Adding strictly correlated electrons to 9 sites of a simple cubic lattice

A finite lattice model has any number of electrons, at most one per site. The sites are A (2,0,0), B (1,1,0), C (2,1,0), D (0,0,1), E (0,1,1), F (1,1,1), G (2,1,1), H (0,1,2), J (1,1,2). The softened Coulomb pair energy 180/(r + 2) is rounded to w = 60, 53, 48, 45, 42, 40, 37, 36 at squared distances r² = 1, 2, 3, 4, 5, 6, 8, 9. For 0 ≤ x ≤ 1 the mean occupations are ρ = A x, B 0.4, C 0.3, D 0.3, E 0.4, F 0.5, G 0.4, H x, J 0.3. A plan is a mixture of configurations (lists of occupied sites) with these means, and V(x) is the least mean repulsion of any plan.

The pair energies are
   B  C  D  E  F  G  H  J
A 53 60 42 40 48 53 36 40
B    60 48 53 60 53 42 45
C       40 42 53 60 37 42
D          60 53 42 53 48
E             60 45 60 53
F                60 53 60
G                   42 53
H                      60

Lower bounds. For a potential u on the sites, let c be the least of repulsion minus summed u over the 512 configurations. Averaging over a plan gives V(x) ≥ c + Σ u_i ρ_i(x), a line of slope u_A + u_H. Each u below is optimal at the stated x, and a configuration that attains c is in brackets.
1. At x = 0, u = (91, 105, 95, 95, 102, 117, 105, 89, 102) has c = 148 − 310 = −162 (AEF) and Σuρ = 270.9 + 180x, so V ≥ 108.9 + 180x.
2. At x = 1, u = (186, 200, 193, 190, 202, 218, 200, 194, 201) has c = 464 − 970 = −506 (ABDGH) and Σuρ = 525 + 380x, so V ≥ 19 + 380x.
3. Lines 1 and 2 cross at x ≈ 0.45, where u = (142, 155, 148, 143, 151, 168, 155, 140, 149) has c = 276 − 589 = −313 (ABDJ) and Σuρ = 400.4 + 282x, so V ≥ 87.4 + 282x.
4. Lines 1 and 3 cross at x ≈ 0.21, where u = (133.5, 150.5, 139, 138.5, 146, 162.5, 148, 132.5, 146) has c = 148 − 442 = −294 (AEF) and Σuρ = 386.1 + 266x, so V ≥ 92.1 + 266x.
5. Lines 2 and 3 cross at x ≈ 0.70, where u = (142, 155, 148, 145, 154, 170, 155, 143, 151) has c = 284 − 602 = −318 (ABEJ) and Σuρ = 403.8 + 285x, so V ≥ 85.8 + 285x.
6. Lines 1 and 4 cross at x ≈ 0.20, where u = (92.5, 109.5, 98, 97.5, 105, 121.5, 107, 91.5, 105) has c = 148 − 319 = −171 (AEF) and Σuρ = 279.5 + 184x, so V ≥ 108.5 + 184x.
7. Lines 3 and 4 cross at x ≈ 0.29, where u = (134, 151, 140, 141, 149, 166, 149, 138, 149) has c = 148 − 449 = −301 (AEF) and Σuρ = 391.6 + 272x, so V ≥ 90.6 + 272x.
8. Lines 3 and 5 cross at x ≈ 0.53, where u = (142, 155, 148, 144, 152, 169, 155, 141, 150) has c = 276 − 591 = −315 (ABDJ) and Σuρ = 401.9 + 283x, so V ≥ 86.9 + 283x.
9. Lines 2 and 5 cross at x ≈ 0.70, where u = (184, 201, 194, 188, 201, 216, 200, 193, 200) has c = 464 − 966 = −502 (ABDGH) and Σuρ = 523.4 + 377x, so V ≥ 21.4 + 377x.
10. Lines 3 and 7 cross at x = 0.32, where u = (140, 153, 146, 143, 151, 166, 153, 140, 149) has c = 276 − 585 = −309 (ABDJ) and Σuρ = 397.2 + 280x, so V ≥ 88.2 + 280x.

Upper bounds. At both ends, and wherever the highest line changes, a plan attains it:
x = 0: 0.3 BF + 0.3 CEJ + 0.2 DFG + 0.1 BDG + 0.1 EG costs 0.3·60 + 0.3·137 + 0.2·155 + 0.1·143 + 0.1·45 = 108.9.
Lines 1 and 6, x = 0.4/4 = 0.1: 0.3 CEJ + 0.2 BF + 0.2 DFG + 0.1 AEF + 0.1 BDG + 0.1 BGH costs 0.3·137 + 0.2·60 + 0.2·155 + 0.1·148 + 0.1·143 + 0.1·137 = 126.9.
Lines 6 and 4, x = 16.4/82 = 0.2: 0.2 AEF + 0.2 BGH + 0.2 CEJ + 0.1 BDG + 0.1 BFJ + 0.1 CDF + 0.1 DFG costs 0.2·148 + 0.2·137 + 0.2·137 + 0.1·143 + 0.1·165 + 0.1·146 + 0.1·155 = 145.3.
Lines 4 and 7, x = 1.5/6 = 0.25: 0.25 AEF + 0.25 BGH + 0.15 CDF + 0.15 CEJ + 0.1 BDGJ + 0.05 BFJ + 0.05 DFG costs 0.25·148 + 0.25·137 + 0.15·146 + 0.15·137 + 0.1·289 + 0.05·165 + 0.05·155 = 158.6.
Lines 7 and 10, x = 2.4/8 = 0.3: 0.3 AEF + 0.2 BDGJ + 0.2 BGH + 0.1 CDF + 0.1 CEJ + 0.1 CFH costs 0.3·148 + 0.2·289 + 0.2·137 + 0.1·146 + 0.1·137 + 0.1·143 = 172.2.
Lines 10 and 3, x = 0.8/2 = 0.4: 0.3 AEF + 0.2 BDGJ + 0.2 CFH + 0.1 ACEJ + 0.1 BDGH + 0.1 BGH costs 0.3·148 + 0.2·289 + 0.2·143 + 0.1·277 + 0.1·280 + 0.1·137 = 200.2.
Lines 3 and 8, x = 0.5: 0.2 AEF + 0.2 BDGH + 0.2 CFH + 0.1 ABFH + 0.1 ACEJ + 0.1 AEGJ + 0.1 BDGJ costs 0.2·148 + 0.2·280 + 0.2·143 + 0.1·292 + 0.1·277 + 0.1·284 + 0.1·289 = 228.4.
Lines 8 and 5, x = 1.1/2 = 0.55: 0.25 BDGH + 0.15 ABFH + 0.15 AEF + 0.15 AEGJ + 0.15 CFH + 0.1 ACEJ + 0.05 CDFJ costs 0.25·280 + 0.15·292 + 0.15·148 + 0.15·284 + 0.15·143 + 0.1·277 + 0.05·296 = 242.55.
Lines 5 and 9, x = 64.4/92 = 0.7: 0.3 ABFH + 0.3 AEGH + 0.2 CDFJ + 0.1 ACEJ + 0.1 BDGH costs 0.3·292 + 0.3·276 + 0.2·296 + 0.1·277 + 0.1·280 = 285.3.
Lines 9 and 2, x = 2.4/3 = 0.8: 0.3 ABFH + 0.3 AEGH + 0.2 CDFJ + 0.1 ABDGH + 0.1 ACEHJ costs 0.3·292 + 0.3·276 + 0.2·296 + 0.1·464 + 0.1·470 = 323.
x = 1: 0.3 ABFH + 0.3 ACEHJ + 0.2 ADFGH + 0.1 ABDGH + 0.1 AEGH costs 0.3·292 + 0.3·470 + 0.2·482 + 0.1·464 + 0.1·276 = 399.
Mixing neighbouring plans attains it in between, so V is exact throughout. Its greatest sag below its end-to-end chord is 26.67, and relative to that the largest gap was 91% with 2 lines, 5.0% with 3, 1.9% with 4, 1.4% with 5, 1.1% with 6 to 8 and 0.60% with 9.

At a kink two potentials are optimal, so their difference stops a combination of counts n from fluctuating:
x | slope | in every optimal plan
0.1 | 180 → 184 | 9n(BF) + 6n(CEJ) + 5n(DH) + 4n(G) + 3n(A) = 18, and also n(BDEFHJ) = 2
0.2 | 184 → 266 | n(ABCDEFGHJ) = 3
0.25 | 266 → 272 | 11n(H) + 7n(F) + 6n(EJ) + 5n(D) + 2n(CG) + n(AB) = 14
0.3 | 272 → 280 | 3n(AC) + 2n(G) + n(BDEH) = 4, and also n(ABC) = 1
0.4 | 280 → 282 | n(ABCFG) = 2
0.5 | 282 → 283 | n(DEFHJ) = 2
0.55 | 283 → 285 | 2n(EH) + n(DFJ) = 3
0.7 | 285 → 377 | 50n(H) + 49n(J) + 47n(E) + 46n(BCF) + 45n(G) + 43n(D) + 42n(A) = 184, and also n(AD) = 1
0.8 | 377 → 380 | 2n(ADF) + n(EHJ) − n(BC) = 4, and also n(ACFG) = 2
For any bias b between 285 and 377, V(x) − bx is least at x = 0.7. Of the slope's overall rise of 200, the kinks where the total number is sharp carry 82 at x = 0.2 (three electrons) and 92 at x = 0.7 (four electrons).